An exciton on an ionized acceptor in a trap: a lower bound from the local energy, built term by term

Particles 1 and 2 move with masses 1 and 4 and charges −1 and 1, around a fixed particle 3 of charge −1. The distances of 1 and 2 from 3 are a and b, and from each other u. Throughout, ∇² stands for Σ∇ᵢ²/mᵢ and ∇f·∇g for Σ∇ᵢf·∇ᵢg/mᵢ, summed over the moving particles. Harmonic traps of frequencies 0.25 and 0.6 pull 1 and 2 towards 3. E is the ground-state energy. In units with ħ = 1, in which the Coulomb energy of unit charges at unit distance is 1,
  H = −∇²/2 + V, with V = 1/a − 1/b − 1/u + a²/32 + 18b²/25.
A large variational calculation gives E ≈ −1.50109 (computed). The task is to prove a lower bound without a basis set.

The configurations are |a − b| ≤ u ≤ a + b. The cosines of the triangle's angles at 1, 2 and 3 are c₁ = (a² + u² − b²)/(2au), c₂ = (b² + u² − a²)/(2bu) and c = (a² + b² − u²)/(2ab). The lowest state is unique and has no nodes, so it is a function of a, b and u. With Δ = ∇²,
  |∇a|² = 1, |∇b|² = 1/4, |∇u|² = 5/4, ∇a·∇b = 0, ∇a·∇u = c₁, ∇b·∇u = c₂/4, Δa = 2/a, Δb = 1/(2b), Δu = 5/(2u).

The local energy of φ = exp(−S) is
  W = Hφ/φ = V + ΔS/2 − |∇S|²/2.
For any state ψ of this form, integration by parts gives ⟨ψ|H − W|ψ⟩ = ∫|∇ψ − ψ∇φ/φ|²/2 ≥ 0, so E ≥ inf W (Barta's inequality). Here S must be finite inside the region. It may have cusps, but no kink across a surface, which would add a delta function to W. W is concave in the coefficients of S, so optimizing them is a convex problem with one constraint for each configuration, and only a few constraints are active. Adding a multiple of f to S changes W at the rate Δf/2 − ∇S·∇f. It can raise the best bound by at most its coefficient times the sum of these rates, weighted by the active constraints' Lagrange multipliers. Limits are for ε → 0⁺. Where W diverges, the constraint is that its leading coefficient is not negative, and the rates are those of that coefficient. The rates use the printed coefficients. Multipliers and optimized values are only computed. The multipliers add up to 1, apart from those where W diverges, and negligible ones are left out. “Proved” means that W ≥ the bound, with its denominators cleared, was verified rigorously for all configurations by Bernstein subdivision. Proved bounds are rounded down, and the gaps and their percentages come from the bounds and E as printed.

Start with S = αa + βb + γu + δa² + ηb², for which
  W = (α + 1)/a + (β − 4)/(4b) + (5γ − 4)/(4u) − 5γ²/8 + 3δ + 3η/4 + a²/32 + 18b²/25 − (α + 2δa)²/2 − (β + 2ηb)²/8 − γc₁(α + 2δa) − γc₂(β + 2ηb)/4.
With η = 0.2, δ = 0.08, γ = 0.8, β = 4 and α = −0.49, E ≥ −2.45 is proved, which leaves a gap of 0.95 to the computed E.
At the optimum, the active constraints are:
  (1) a = 2.64, b = 0.26, u = 2.9 (in line on opposite sides of 3): multiplier 0.9
  (2) a = 0.7, b = 0.78, u = 0.08 (in line on the same side of 3): multiplier 0.1
  (3) a = 1 + ε, b = ε, u = 1 (particle 2 at 3, in line on the same side of 3): εW → β/4 − 1, multiplier 1.2

Each new term comes from a scan of simple ones, with constants sized from the variational wave function. Every candidate in turn is added, with all the coefficients roughly optimized, and one is picked by how much of the gap it closes, with a penalty for a long Δf. The other candidates shown are sampled afterwards, favouring those that gain, but leaving out any that beat it or nearly tie. Pairs of the candidates shown are tried too, though some may be skipped. A pair is kept only if it looks clearly better than those tried that include the term picked and have no tiny coefficient. The search also tries dropping a term that it added earlier, or changing any constant in it. These tries are reported only when they are adopted.

Round 1. About 190 candidates are tried for a term ζf, including these:
  f = u²/(3 + a + b)², Δf = 15/(2(3 + a + b)²) − 4u²/(a(3 + a + b)³) − u²/(b(3 + a + b)³) − 2u(4c₁ + c₂)/(3 + a + b)³ + 15u²/(2(3 + a + b)⁴).
  f = ln(10 + a² + b² + u²), Δf = (150 + 8a² + 17b² + 5u²)/(10 + a² + b² + u²)².
  f = bu, Δf = 5b/(2u) + u/(2b) + c₂/2.
  f = a²/(1 + b + u)², Δf = 6/(1 + b + u)² − a²/(b(1 + b + u)³) − 5a²/(u(1 + b + u)³) − 8ac₁/(1 + b + u)³ + 3a²(3 + c₂)/(1 + b + u)⁴.
  f = a²/(b + u), Δf = 6/(b + u) − a²/(2b(b + u)²) − 5a²/(2u(b + u)²) − 4ac₁/(b + u)² + a²(3 + c₂)/(b + u)³.
  f = u²/(1 + u), Δf = 15/(2(1 + u)) − 15u/(2(1 + u)²) + 5u²/(2(1 + u)³).
  f = (a − b)/(5 + u), Δf = 2/(a(5 + u)) − 1/(2b(5 + u)) − 5(a − b)/(2u(5 + u)²) + (c₂ − 4c₁)/(2(5 + u)²) + 5(a − b)/(2(5 + u)³).
With all the coefficients optimized again:
  f | rates at (1), (2), (3) | weighted sum | best ζ | bound
  u²/(3 + a + b)² | −0.21, 0.17, −0.0078 | −0.18 | −5.1 | −1.72
  ln(10 + a² + b² + u²) | −0.43, 0.60, 0 | −0.33 | −3.1 | −1.81
  bu | −0.91, 10, 0.25 | 0.48 | no gain (meaning under about 1% of what is left to gain)
  a²/(1 + b + u)² | 0.29, 0.16, −0.063 | 0.20 | no gain
  a²/(b + u) | 0.89, 0.75, −0.25 | 0.58 | 0.024 | −2.41
  u²/(1 + u) | −1.4, 2.9, 0 | −0.97 | −1.4 | −1.64
  (a − b)/(5 + u) | 0.041, 0.79, −0.042 | 0.066 | 1.8 | −2.33
Keep u²/(1 + u), so that S = αa + βb + γu + δa² + ηb² + ζu²/(1 + u).
With ζ = −1.4, η = 0.1, δ = 0.12, γ = 1.33, β = 4.09 and α = 0.07, E ≥ −1.643 is proved, which leaves a gap of 0.14.
At the optimum, the active constraints are:
  (1) a = 1.44, b = 0.17, u = 1.61 (in line on opposite sides of 3): multiplier 0.55
  (2) a = 3.59, b = 0.34, u = 3.25 (in line on the same side of 3): multiplier 0.3
  (3) a = 0.91, b = 0.99, u = 0.36 (21° apart as seen from 3): multiplier 0.15

Round 2. About 180 candidates are tried for a term κf, including these:
  f = (a − b)²/(1 + u)², Δf = 4(a − b)/(a(1 + u)²) − (a − b)/(b(1 + u)²) + 5/(2(1 + u)²) − 5(a − b)²/(u(1 + u)³) + 2(a − b)(c₂ − 4c₁)/(1 + u)³ + 15(a − b)²/(2(1 + u)⁴).
  f = (u − a)²/(10 + a + u), Δf = −4(u − a)/(a(10 + a + u)) + 5(u − a)/(u(10 + a + u)) + (9 − 8c₁)/(2(10 + a + u)) − 2(u − a)²/(a(10 + a + u)²) − 5(u − a)²/(2u(10 + a + u)²) − (u − a)/(10 + a + u)² + (9 + 8c₁)(u − a)²/(2(10 + a + u)³).
  f = b²/(2 + a + u), Δf = 3/(2(2 + a + u)) − 2b²/(a(2 + a + u)²) − 5b²/(2u(2 + a + u)²) − bc₂/(2 + a + u)² + b²(9 + 8c₁)/(2(2 + a + u)³).
  f = ln(0.3 + a + b − u), Δf = 2/(a(0.3 + a + b − u)) + 1/(2b(0.3 + a + b − u)) − 5/(2u(0.3 + a + b − u)) − (5 − 4c₁ − c₂)/(2(0.3 + a + b − u)²).
  f = bu/(a + b + u), Δf = −(a⁴ − 7a²b² + 2a²bu − 3a²u² − 10ab³ − 2au³ − 4b⁴ + 8b³u + 4b²u²)/(4abu(a + b + u)²).
  f = a²/(2 + a + b + u), Δf = 6/(2 + a + b + u) − a²/(2b(2 + a + b + u)²) − 5a²/(2u(2 + a + b + u)²) − 2a(3 + 2c₁)/(2 + a + b + u)² + a²(5 + 4c₁ + c₂)/(2 + a + b + u)³.
With all the coefficients optimized again:
  f | rates at (1), (2), (3) | weighted sum | best κ | bound
  (a − b)²/(1 + u)² | 0.15, −0.28, 0.51 | 0.075 | no gain
  (u − a)²/(10 + a + u) | −0.0068, −0.031, 0.068 | −0.0028 | no gain
  b²/(2 + a + u) | 0.075, 0.0082, −0.70 | −0.061 | −1.5 | −1.602
  ln(0.3 + a + b − u) | 4.6, −2.0, −1.6 | 1.7 | 0.013 | −1.626
  bu/(a + b + u) | 0.17, −0.14, 0.52 | 0.13 | 1.0 | −1.555
  a²/(2 + a + b + u) | 0.154, −0.438, 0.424 | 0.017 | 0.28 | −1.636
Keep bu/(a + b + u), so that S = αa + βb + γu + δa² + ηb² + ζu²/(1 + u) + κbu/(a + b + u).
With κ = 1, ζ = −0.61, η = 0.33, δ = 0.125, γ = 0.6, β = 3.5 and α = 0.005, E ≥ −1.557 is proved, which leaves a gap of 0.056.
At the optimum, the active constraints are:
  (1) a = 1.51, b = 0.33, u = 1.38 (61° apart as seen from 3): multiplier 0.61
  (2) a = 2.85, b = 0.42, u = 3.27 (in line on opposite sides of 3): multiplier 0.35
  (3) a = 1.07, b = 0.39, u = 0.78 (34° apart as seen from 3): multiplier 0.04
  (4) a = 1 + ε, b = ε, u = 1 (particle 2 at 3, in line on the same side of 3): εW → β/4 + κ/8 − 1, multiplier 1.3
  (5) a = 1/ε + 1, b = 1, u = 1/ε (particle 1 far away, in line on the same side of 3): ε²W → 1/32 − 2δ², multiplier 1.3

Round 3. About 180 candidates are tried for a term νf, including these:
  f = ln(1 + a), Δf = 2/(a(1 + a)) − 1/(1 + a)².
  f = ab/(a + b + u), Δf = a/(2b(a + b + u)) + 2b/(a(a + b + u)) − a(2 + c₂)/(2(a + b + u)²) − 5ab/(2u(a + b + u)²) − 2b(2 + c₁)/(a + b + u)² + ab(5 + 4c₁ + c₂)/(a + b + u)³.
  f = u²/(5 + u), Δf = 15/(2(5 + u)) − 15u/(2(5 + u)²) + 5u²/(2(5 + u)³).
  f = ln(20 + a² + b²), Δf = 15/(2(20 + a² + b²)) − 4a²/(20 + a² + b²)² − b²/(20 + a² + b²)².
With all the coefficients optimized again:
  f | rates at (1), (2), (3), (4), (5) | weighted sum | best ν | bound
  ln(1 + a) | −0.011, −0.14, 0.095, 0, 0 | −0.052 | −0.59 | −1.544
  ab/(a + b + u) | −0.156, −0.201, −0.246, 0.125, 0 | −0.013 | −0.39 | −1.553
  u²/(5 + u) | 0.38, −0.85, 0.58, 0, 0 | −0.043 | no gain
  ln(20 + a² + b²) | 0.062, −0.069, 0.086, 0, 0 | 0.017 | 0.91 | −1.549
Keep ln(1 + a), so that S = αa + βb + γu + δa² + ηb² + ζu²/(1 + u) + κbu/(a + b + u) + ν ln(1 + a).
With ν = −0.6, κ = 1, ζ = −0.7, η = 0.33, δ = 0.11, γ = 0.68, β = 3.505 and α = 0.23, E ≥ −1.547 is proved, which leaves a gap of 0.046.
At the optimum, the active constraints are:
  (1) a = 2.9, b = 0.41, u = 2.97 (96° apart as seen from 3): multiplier 0.65
  (2) a = 1.03, b = 0.31, u = 0.9 (57° apart as seen from 3): multiplier 0.28
  (3) a = 0.73, b = 0.04, u = 0.77 (in line on opposite sides of 3): multiplier 0.07

Round 4. About 180 candidates are tried for a term τf, including these:
  f = a²/(1 + b + u)².
  f = ab/(1 + a + b), Δf = a/(2b(1 + a + b)) + 2b/(a(1 + a + b)) − a/(1 + a + b)² − 4b/(1 + a + b)² + 5ab/(2(1 + a + b)³).
  f = b²/(1 + b), Δf = 3/(2(1 + b)) − 3b/(2(1 + b)²) + b²/(2(1 + b)³).
  f = bu/(3 + b + u)², Δf = 5b/(2u(3 + b + u)²) + u/(2b(3 + b + u)²) + c₂/(2(3 + b + u)²) − b(10 + c₂)/(3 + b + u)³ − u(2 + c₂)/(3 + b + u)³ + 3bu(3 + c₂)/(3 + b + u)⁴.
  f = ln(1 + a + b), Δf = 2/(a(1 + a + b)) + 1/(2b(1 + a + b)) − 5/(4(1 + a + b)²).
  f = 1/(1 + a + b), Δf = −2/(a(1 + a + b)²) − 1/(2b(1 + a + b)²) + 5/(2(1 + a + b)³).
  f = (a − b)²/(1 + a + b), Δf = 4(a − b)/(a(1 + a + b)) − (a − b)/(b(1 + a + b)) + 5/(2(1 + a + b)) − 2(a − b)²/(a(1 + a + b)²) − (a − b)²/(2b(1 + a + b)²) − 3(a − b)/(1 + a + b)² + 5(a − b)²/(2(1 + a + b)³).
With all the coefficients optimized again:
  f | rates at (1), (2), (3) | weighted sum | best τ | bound
  a²/(1 + b + u)² | 0.11, 0.074, −0.38 | 0.066 | 0.083 | −1.539
  ab/(1 + a + b) | −0.33, −0.099, 2.0 | −0.10 | −0.018 | −1.543
  b²/(1 + b) | −0.13, 0.032, 0.61 | −0.033 | −0.20 | −1.538
  bu/(3 + b + u)² | −0.035, −0.010, 0.27 | −0.0067 | −0.51 | −1.542
  ln(1 + a + b) | −0.23, 0.070, 3.4 | 0.11 | 0.019 | −1.543
  1/(1 + a + b) | 0.061, 0.019, −1.8 | −0.081 | −0.039 | −1.542
  (a − b)²/(1 + a + b) | 0.53, 0.84, −3.6 | 0.33 | 0.0052 | −1.543
Keep b²/(1 + b), so that S = αa + βb + γu + δa² + ηb² + ζu²/(1 + u) + κbu/(a + b + u) + ν ln(1 + a) + τb²/(1 + b).
With τ = −0.2, ν = −0.5, κ = 1, ζ = −0.7, η = 0.46, δ = 0.11, γ = 0.68, β = 3.512 and α = 0.2, E ≥ −1.54 is proved, which leaves a gap of 0.039.
At the optimum, the active constraints are:
  (1) a = 2.91, b = 0.43, u = 2.96 (92° apart as seen from 3): multiplier 0.66
  (2) a = 1.03, b = 0.12, u = 1.01 (77° apart as seen from 3): multiplier 0.29
  (3) a = 0.79, b = 1.14, u = 0.35 (in line on the same side of 3): multiplier 0.02
  (4) a = 0.84, b = 0.81, u = 0.45 (32° apart as seen from 3): multiplier 0.02
  (5) a = 1, b = 0.06, u = 1.06 (in line on opposite sides of 3): multiplier 0.01

Round 5. About 180 candidates are tried for a term ξf, including these:
  f = bu/(b + u), Δf = −(a²bu − 5b⁴ − b³u − bu³ − u⁴)/(2bu(b + u)³).
  f = u²/(3 + a + b)².
  f = (u − a)²/(1 + b), Δf = −4(u − a)/(a(1 + b)) + 5(u − a)/(u(1 + b)) + (9 − 8c₁)/(2(1 + b)) − (u − a)²/(2b(1 + b)²) − c₂(u − a)/(1 + b)² + (u − a)²/(2(1 + b)³).
  f = (u − a)²/(2 + a + u), Δf = −4(u − a)/(a(2 + a + u)) + 5(u − a)/(u(2 + a + u)) + (9 − 8c₁)/(2(2 + a + u)) − 2(u − a)²/(a(2 + a + u)²) − 5(u − a)²/(2u(2 + a + u)²) − (u − a)/(2 + a + u)² + (9 + 8c₁)(u − a)²/(2(2 + a + u)³).
  f = b²/(a + u), Δf = 3/(2(a + u)) − 2b²/(a(a + u)²) − 5b²/(2u(a + u)²) − bc₂/(a + u)² + b²(9 + 8c₁)/(2(a + u)³).
  f = a²/(3 + b + u)², Δf = 6/(3 + b + u)² − a²/(b(3 + b + u)³) − 5a²/(u(3 + b + u)³) − 8ac₁/(3 + b + u)³ + 3a²(3 + c₂)/(3 + b + u)⁴.
With all the coefficients optimized again:
  f | rates at (1), (2), (3), (4), (5) | weighted sum | best ξ | bound
  bu/(b + u) | −0.44, 0.68, 0.37, 0.22, 2.6 | −0.055 | −0.20 | −1.530
  u²/(3 + a + b)² | −0.014, 0.095, 0.10, 0.13, −0.14 | 0.022 | 0.41 | −1.531
  (u − a)²/(1 + b) | 0.18, 0.22, 2.3, 0.58, 0.10 | 0.24 | 0.0081 | −1.536
  (u − a)²/(2 + a + u) | 0.032, 0.063, 1.5, 0.28, 0.034 | 0.075 | 0.056 | −1.534
  b²/(a + u) | −0.020, 0.25, −5.7, −1.0, 0.30 | −0.072 | −0.043 | −1.537
  a²/(3 + b + u)² | 0.014, 0.031, 0.25, 0.12, 0.019 | 0.026 | 0.23 | −1.533
Keep bu/(b + u), so that S = αa + βb + γu + δa² + ηb² + ζu²/(1 + u) + κbu/(a + b + u) + ν ln(1 + a) + τb²/(1 + b) + ξbu/(b + u).
With ξ = −0.2, τ = −0.23, ν = −0.6, κ = 1.3, ζ = −0.75, η = 0.44, δ = 0.112, γ = 0.725, β = 3.552 and α = 0.216, E ≥ −1.532 is proved, which leaves a gap of 0.031.
At the optimum, the active constraints are:
  (1) a = 2.96, b = 0.45, u = 3.19 (117° apart as seen from 3): multiplier 0.464
  (2) a = 1.13, b = 0.23, u = 1.1 (77° apart as seen from 3): multiplier 0.27
  (3) a = 2.9, b = 0.1, u = 2.8 (in line on the same side of 3): multiplier 0.17
  (4) a = 0.77, b = 0.78, u = 0.51 (38° apart as seen from 3): multiplier 0.06
  (5) a = 1.04, b = 0.12, u = 1.02 (77° apart as seen from 3): multiplier 0.03
  (6) a = 0.7, b = 1.1, u = 0.4 (in line on the same side of 3): multiplier 0.006

Round 6. About 170 candidates are tried for a term θf, including these:
  f = (u − a)/(0.1 + b), Δf = −2/(a(0.1 + b)) + 5/(2u(0.1 + b)) − (u − a)/(2b(0.1 + b)²) − c₂/(2(0.1 + b)²) + (u − a)/(2(0.1 + b)³).
  f = ln(2 + a²), Δf = 6/(2 + a²) − 4a²/(2 + a²)².
  f = (b − u)/(5 + a), Δf = 1/(2b(5 + a)) − 5/(2u(5 + a)) − 2(b − u)/(a(5 + a)²) + 2c₁/(5 + a)² + 2(b − u)/(5 + a)³.
  f = (b − u)²/(10 + b + u), Δf = (b − u)/(b(10 + b + u)) − 5(b − u)/(u(10 + b + u)) + (3 − c₂)/(10 + b + u) − (b − u)²/(2b(10 + b + u)²) − 5(b − u)²/(2u(10 + b + u)²) + 4(b − u)/(10 + b + u)² + (3 + c₂)(b − u)²/(10 + b + u)³.
  f = (u − a)/(1 + b), Δf = −2/(a(1 + b)) + 5/(2u(1 + b)) − (u − a)/(2b(1 + b)²) − c₂/(2(1 + b)²) + (u − a)/(2(1 + b)³).
  f = ln(20 + b² + u²), Δf = (180 + a² + 7b² + 3u²)/(20 + b² + u²)².
With all the coefficients optimized again:
  f | rates at (1), (2), (3), (4), (5), (6) | weighted sum | best θ | bound
  (u − a)/(0.1 + b) | −0.74, 0.56, 12, −0.28, 2.0, −1.6 | 1.9 | 0.0045 | −1.5267
  ln(2 + a²) | −0.28, 0.45, −0.28, 0.91, 0.53, 1.5 | 0.023 | 0.092 | −1.5284
  (b − u)/(5 + a) | 0.049, −0.080, 0.094, −0.37, 0.057, −0.43 | −0.0060 | −0.11 | −1.5296
  (b − u)²/(10 + b + u) | −0.054, 0.22, −0.30, 0.019, 0.095, −0.15 | −0.014 | no gain
  (u − a)/(1 + b) | −0.37, 0.19, 1.3, −0.0084, 0.33, −0.79 | 0.11 | 0.14 | −1.5206
  ln(20 + b² + u²) | −0.20, 0.15, 0.18, 0.076, 0.17, −0.0090 | −0.012 | −0.27 | −1.5274
Keep (u − a)/(1 + b), so that S = αa + βb + γu + δa² + ηb² + ζu²/(1 + u) + κbu/(a + b + u) + ν ln(1 + a) + τb²/(1 + b) + ξbu/(b + u) + θ(u − a)/(1 + b).
With θ = 0.14, ξ = −0.53, τ = −0.5, ν = −0.6, κ = 2.19, ζ = −0.68, η = 0.585, δ = 0.112, γ = 0.53, β = 3.4473 and α = 0.35, E ≥ −1.5216 is proved, which leaves a gap of 0.021.

In all, S = 0.35a + 3.4473b + 0.53u + 0.112a² + 0.585b² − 0.68u²/(1 + u) + 2.19bu/(a + b + u) − 0.6 ln(1 + a) − 0.5b²/(1 + b) − 0.53bu/(b + u) + 0.14(u − a)/(1 + b)
gives E ≥ −1.5216. The gap is 2.2% of the first one. Optimized, all the terms give −1.521, and leaving out one that was added earlier would give:
  without u²/(1 + u): −1.617
  without bu/(a + b + u): −1.572
  without ln(1 + a): −1.533
  without b²/(1 + b): −1.540
  without bu/(b + u): −1.538